Smearing bounds for an electron gas in two bands

Point charges Z fill space on a rigid background of charge density −3/(4πr_s³), with Coulomb forces, in Hartree units. We bound the ground-state energy per particle, ε, at r_s = 0.6, 1.5, 30 and 100.

Species | Fixed share | Z | Principal masses | Statistics
A | 0.1 | 1 | 1 | Fermi, four flavours
B | 0.9 | 1 | 2, 2, 10 | Fermi, two flavours

Bounds are rounded outwards (lower ones down, upper ones up) unless marked ≈, and each species' trial energy is rounded up. Gaps come from the printed numbers.

Following Lieb and Narnhofer, smear each charge over a radius R, with a share Q(y) of it within yR. By Newton's theorem that lowers the repulsion, and with the self-energies Z²α/R added the electrostatic energy is positive. Here α = (1 + ∫₀¹Q²/y² dy)/2. The background costs ZβR²/(2r_s³) more, with β = ∫₀¹y² dQ. The best R = r_s∛(Zα/β) bounds the potential energy by −cZ^(5/3)/r_s, where c = (3/2)∛(α²β).

(a) The density ∝ (1 + 2y²)(1 − y²) has Q = (35/26)y³ + (21/26)y⁵ − (15/13)y⁷, so Q²/y² = (1225/676)y⁴ + (735/338)y⁶ − (1659/676)y⁸ − (315/169)y¹⁰ + (225/169)y¹². Then 2α = 1 + 245/676 + 105/338 − 553/2028 − 315/1859 + 225/2197 = 96670/72501, and β = 21/26 + 15/26 − 35/39 = 19/39. So ∛(α/β) = 1.110 and c ≤ 0.9008.

(b) The density ∝ (1 − y³) has Q = 2y³ − y⁶, so Q²/y² = 4y⁴ − 4y⁷ + y¹⁰. Then 2α = 1 + 4/5 − 1/2 + 1/11 = 153/110, and β = 6/5 − 3/4 = 9/20. So ∛(α/β) = 1.156 and c ≤ 0.9023.

(c) The density ∝ y³(1 + 2y²)(1 − y²)² has Q = 5y⁶ − 9y¹⁰ + 5y¹², so Q²/y² = 25y¹⁰ − 90y¹⁴ + 50y¹⁶ + 81y¹⁸ − 90y²⁰ + 25y²². Then 2α = 1 + 25/11 − 6 + 50/17 + 81/19 − 30/7 + 25/23 = 731232/572033, and β = 15/4 − 15/2 + 30/7 = 15/28. So ∛(α/β) = 1.061 and c ≤ 0.9040.

The uniform ball has α = β = 3/5 and c = 9/10, the best of these. Ideal Fermi seas, with the masses' geometric mean, bound the kinetic energy by (0.1 × 0.14996 + 0.9 × 0.30117)/r_s² ≈ 0.28605/r_s². From above, fermions take the best of a Fermi sea, a polarized one and a polarized determinant of Gaussians on a bcc lattice. The species are either mixed but independent, or apart in neutral domains, and the table has each one's energy per particle.

r_s | 0.6 | 1.5 | 30 | 100
ε ≥, (a) | −0.707 | −0.4734 | −0.02971 | −0.008980
ε ≥, (b) | −0.710 | −0.4744 | −0.02976 | −0.008995
ε ≥, (c) | −0.713 | −0.4756 | −0.02982 | −0.009012
ε ≥, uniform balls | −0.706 | −0.4729 | −0.02969 | −0.008972
A mixed | 0.136 (sea) | −0.0458 (sea) | −0.01097 (crystal) | −0.003683 (crystal)
B mixed | 0.139 (sea) | −0.1452 (sea) | −0.02358 (crystal) | −0.007786 (crystal)
ε ≤, mixed | 0.139 | −0.1352 | −0.02231 | −0.007375
A apart | 1.328 (sea) | 0.0670 (sea) | −0.02074 (crystal) | −0.007457 (crystal)
B apart | 0.175 (sea) | −0.1455 (sea) | −0.02432 (crystal) | −0.008049 (crystal)
ε ≤, apart | 0.291 | −0.1242 | −0.02396 | −0.007989
best gap/(0.9/r_s) | 56% | 56% | 19% | 11%